Quantum bond vibrations in an acyclic C₁₂H₁₄²⁺ skeleton

In a Su–Schrieffer–Heeger model without Coulomb terms, 10 π electrons in all, each of spin ½, move on 12 carbon atoms, bonded along 1–2–3–4–5–6–7–8–9–10, 5–12, 8–11. The one-electron matrix h has −t on each of the 11 bonds, and each t is the coordinate of its own untruncated oscillator, with the potential (t − 1)²/κ and the quantum ω. In units of an unstrained bond's hopping, κ = 0.4 and ω = 0.2. Enclose the ground energy E, counted from the free oscillators' zero-point energy.

Bounds are rounded outwards (lower ones down, upper ones up), and both terms of a bond's energy are rounded so as to lower it. The tables' gaps come from the printed numbers.

At t = 1, det(x + h) = x¹² − 11x¹⁰ + 43x⁸ − 72x⁶ + 50x⁴ − 13x² + 1. The occupied Hückel levels are −2.081, −1.827, −1.444, −0.895, −0.558, which before rounding give −13.612. A Lewis structure that doubles 1–2, 3–4, 5–12, 6–7, 8–11, at t = 1.4, gives E ≤ −5·2.4 = −12.

At any geometry the electrons' energy is at least −tr|X| − 2μ, with X = h − μ, and tr|X| ≤ tr(A + XA⁻¹X)/2 for every matrix A > 0. That is quadratic in the t's, so H lies above a set of softened harmonic oscillators. For μ = 0 and a diagonal A, each atom adds −A/2. A bond gains −ct², with c the mean of 1/A on its two atoms, and its ground energy is −c/(1 − κc) + (ω/2)(√(1 − κc) − 1).
A = 1.8, as in McClelland's bound, gives E ≥ −12·0.9 − 11(0.7143 + 0.0119) = −18.7882. Better, take A = 1.3 on the four atoms with one bond, 1.8 on the six atoms with two bonds and 2.2 on the two atoms with three bonds:
two bonds of type 1–2: c = 155/234, 1 − κc = 86/117, energy −0.9012 − 0.0143
two bonds of type 1–3: c = 175/286, 1 − κc = 108/143, energy −0.8102 − 0.0131
three bonds of type 2–2: c = 5/9, 1 − κc = 7/9, energy −0.7143 − 0.0119
four bonds of type 2–3: c = 50/99, 1 − κc = 79/99, energy −0.633 − 0.0107
So E ≥ −(4·1.3 + 6·1.8 + 2·2.2)/2 − 2·0.9155 − 2·0.8233 − 3·0.7262 − 4·0.6437 = −18.431.

From above, relaxing the bonds to t = 1 + κp, with p the bond order, moves the levels to −2.56, −2.26, −1.81, −1.19, −0.76, at an elastic cost of 1.779. From the unrounded levels, that determinant gives E ≤ −15.379, and mixing in states with one phonon and one electron–hole pair gives E ≤ −15.435 (20 ms). The unrounded levels' HOMO–LUMO gap goes from 0.194 to 0.280. The tables give upper minus lower bound relative to the upper bound's gain over Hückel, here 1.823. The choice A = |X|, with μ at the Fermi level, makes the inequality exact at one geometry. At the relaxed one its diagonal is 1.21, 1.73, 1.61, 1.57, 2.01, 1.58, 1.58, 2.00, 1.69, 1.27, 1.10, 1.05. The first two rows are worked above, and the last bound is a separate certificate with a full matrix A.
A | E ≥ | gap
a number | −18.7882 | 184%
by number of bonds | −18.431 | 164%
|X| with every t ≈ 1.25 | no bound: the oscillators are unstable | undefined
|X| at the relaxed geometry | no bound: the oscillators are unstable | undefined
optimized (7 ms) | −15.725 | 16%

The optimized A leaves frequencies of 0.59, 0.60, 0.62, 0.68, 0.70, 0.72, 0.77, 0.83, 0.86, 0.88, 0.89 times ω. Against the determinant it loses 0.346, 17% of that in the potential's minimum and 83% in zero-point energy, while the phonon admixture gains 0.056. Uncertified:
bonds | Hückel p | relaxed t | mean t in the lower bound
1–2 | 0.80 | 1.33 | 1.31
2–3 | 0.55 | 1.21 | 1.21
3–4 | 0.67 | 1.28 | 1.26
4–5, 7–8 | 0.53 | 1.21 | 1.20
5–6 | 0.54 | 1.22 | 1.20
5–12 | 0.56 | 1.21 | 1.24
6–7 | 0.66 | 1.26 | 1.27
8–9 | 0.42 | 1.15 | 1.16
8–11 | 0.67 | 1.28 | 1.27
9–10 | 0.89 | 1.37 | 1.35

one change | range of relaxed t | E ≥, relaxed A | E ≥, optimized A | E ≤ | gap
ω = 0.03 | as above | unstable | −15.446 | −15.389 | 3.2%
ω = 0.3 | as above | unstable | −15.862 | −15.456 | 22%
ω = 0.5 | as above | unstable | −16.110 | −15.493 | 33%
ω = 1 | as above | unstable | −16.650 | −15.562 | 56%
κ = 0.1 | 1.04 to 1.09 | −14.168 | −14.157 | −14.068 | 20%
κ = 0.2 | 1.08 to 1.18 | −14.724 | −14.686 | −14.524 | 18%
κ = 0.3 | 1.12 to 1.27 | −15.288 | −15.208 | −14.979 | 17%
κ = 1.2 | 1.37 to 2.13 | unstable | −19.818 | −19.098 | 13%
κ = 1.5 | 1.43 to 2.43 | unstable | −21.367 | −20.497 | 13%